The order of the low levels of LiHe₂H⁶⁺ (line, R = 1.25 bohr)

Two electrons move in the continuum around fixed nuclei: He(1), He(2), Li and H lie on a line in that order, with spacing R, where R = 1.25. In atomic units Ĥ = h₁ + h₂ + 1/r₁₂, with h = −∇²/2 − 2/r_He(1) − 2/r_He(2) − 3/r_Li − 1/r_H. Energies omit the nuclear repulsion, 3/1.25 + 4/1.25 + 6/1.25 + 2/2.5 + 6/2.5 + 2/3.75 ≈ 14.133. The point group is C∞v, of whose rotations about the z axis only multiples of 45° are used to sort the states. Levels are numbered 1¹Σ⁺, 2¹Σ⁺, … in each sector. How much of their order can be proved?

Bounds are rounded outwards (lower ones down, upper ones up). Gaps come from the printed numbers.

The states of h below −2.19 are counted by the eigenvalues above 1 of its Birman–Schwinger kernel. Expanding that in 1540 Sturmians, with a bound on the rest, shows that eigenvalue number 16 is at most 0.964, so there are only 15: 7×σ + 3×π + δ. Gaussian orbitals |i⟩ approximate those, and 3×π + 5×σ + δ more allow for correlation. Bounds on their residuals prove h ≥ Σ eᵢ|i⟩⟨i| − 2.19(1 − P), where P projects on all 28. These are the main ones used below, with their radius about the centre of charge, their mean inverse distance from each kind of centre (which shows where they sit) and their e:

orbital | √⟨r²⟩ | ⟨1/r_He(1)⟩ | ⟨1/r_He(2)⟩ | ⟨1/r_Li⟩ | ⟨1/r_H⟩ | e
1σ | 0.910 | 0.43 | 0.94 | 2.85 | 0.75 | −7.782
2σ | 1.06 | 0.99 | 1.96 | 0.95 | 0.43 | −6.097
3σ | 1.68 | 1.84 | 1.04 | 0.62 | 0.38 | −4.662
1π | 1.38 | 0.50 | 0.82 | 0.88 | 0.51 | −3.871
4σ | 2.0 | 0.39 | 0.54 | 1.00 | 1.33 | −3.674

Without repulsion a configuration has its bare energy, the sum of its e. A state with an electron outside P is only known to lie above −7.782 − 2.19 = −9.972, a ceiling on every bound from these orbitals. Bazley's projection restores part of the repulsion: by Cauchy–Schwarz, 1/r₁₂ is at least the operator that is (Q r₁₂ Q)⁻¹ on a set Q of configurations and 0 elsewhere, so that replacement lowers every level. Here Q holds all 784 products, and the true Ĥ in the same space gives upper bounds (26 s). Each gap is relative to the level's distance below the one-electron ion at −7.780.

level | leading configuration (uncertified) | its bare energy | lower | upper | gap
1¹Σ⁺ | (1σ)² 89% | −7.782 − 7.782 = −15.564 | −14.118 | −14.007 | 1.8%
1³Σ⁺ | 1σ 2σ 98% | −7.782 − 6.097 = −13.879 | −13.204 | −13.189 | 0.28%
2¹Σ⁺ | 1σ 2σ 83% | −7.782 − 6.097 = −13.879 | −12.966 | −12.891 | 1.5%
2³Σ⁺ | 1σ 3σ 97% | −7.782 − 4.662 = −12.444 | −11.897 | −11.880 | 0.41%
3¹Σ⁺ | 1σ 3σ 91% | −7.782 − 4.662 = −12.444 | −11.800 | −11.746 | 1.4%
4¹Σ⁺ | (2σ)² 94% | −6.097 − 6.097 = −12.194 | −11.131 | −11.056 | 2.3%
1³Π | 1σ 1π 96% | −7.782 − 3.871 = −11.653 | −10.932 | −10.916 | 0.51%
1¹Π | 1σ 1π 91% | −7.782 − 3.871 = −11.653 | −10.861 | −10.831 | 0.98%
3³Σ⁺ | 1σ 4σ 98% | −7.782 − 3.674 = −11.456 | −10.760 | −10.732 | 0.95%
5¹Σ⁺ | 1σ 4σ 95% | −7.782 − 3.674 = −11.456 | −10.653 | −10.572 | 2.9%

The same calculation puts every other level at −10.296 or above, so exactly 5·1 + 1·2 + 3·3 + 1·6 = 22 states lie lower, counting each level's spin and spatial degeneracy. The proved order is 1¹Σ⁺ < 1³Σ⁺ < 2¹Σ⁺ < 2³Σ⁺ < 3¹Σ⁺ < 4¹Σ⁺ < 1³Π < 1¹Π < 3³Σ⁺ < 5¹Σ⁺.

Separate Temple–Lehmann bounds with correlated Gaussians narrow 1¹Σ⁺ to [−14.015584, −14.015372], 1³Σ⁺ to [−13.190634, −13.190400] and 1³Π to [−10.92110, −10.91937].

Where one configuration makes up at least half of both a triplet and a singlet of the same symmetry, the best of these enclosures test Hund's rule. The means are those of the pure configuration in each spin:

configuration | levels | ⟨r₁₂⟩ | ⟨1/r₁₂⟩ | singlet − triplet | lower level
1σ 2σ | 1³Σ⁺, 2¹Σ⁺ | 1.61, 1.39 | 0.711, 1.02 | [0.224400, 0.299634] | triplet
1σ 3σ | 2³Σ⁺, 3¹Σ⁺ | 2.15, 2.10 | 0.560, 0.668 | [0.080, 0.151] | triplet
1σ 1π | 1³Π, 1¹Π | 1.51, 1.40 | 0.779, 0.927 | [0.05837, 0.09010] | triplet
1σ 4σ | 3³Σ⁺, 5¹Σ⁺ | 1.59, 1.53 | 0.742, 0.926 | [0.079, 0.188] | triplet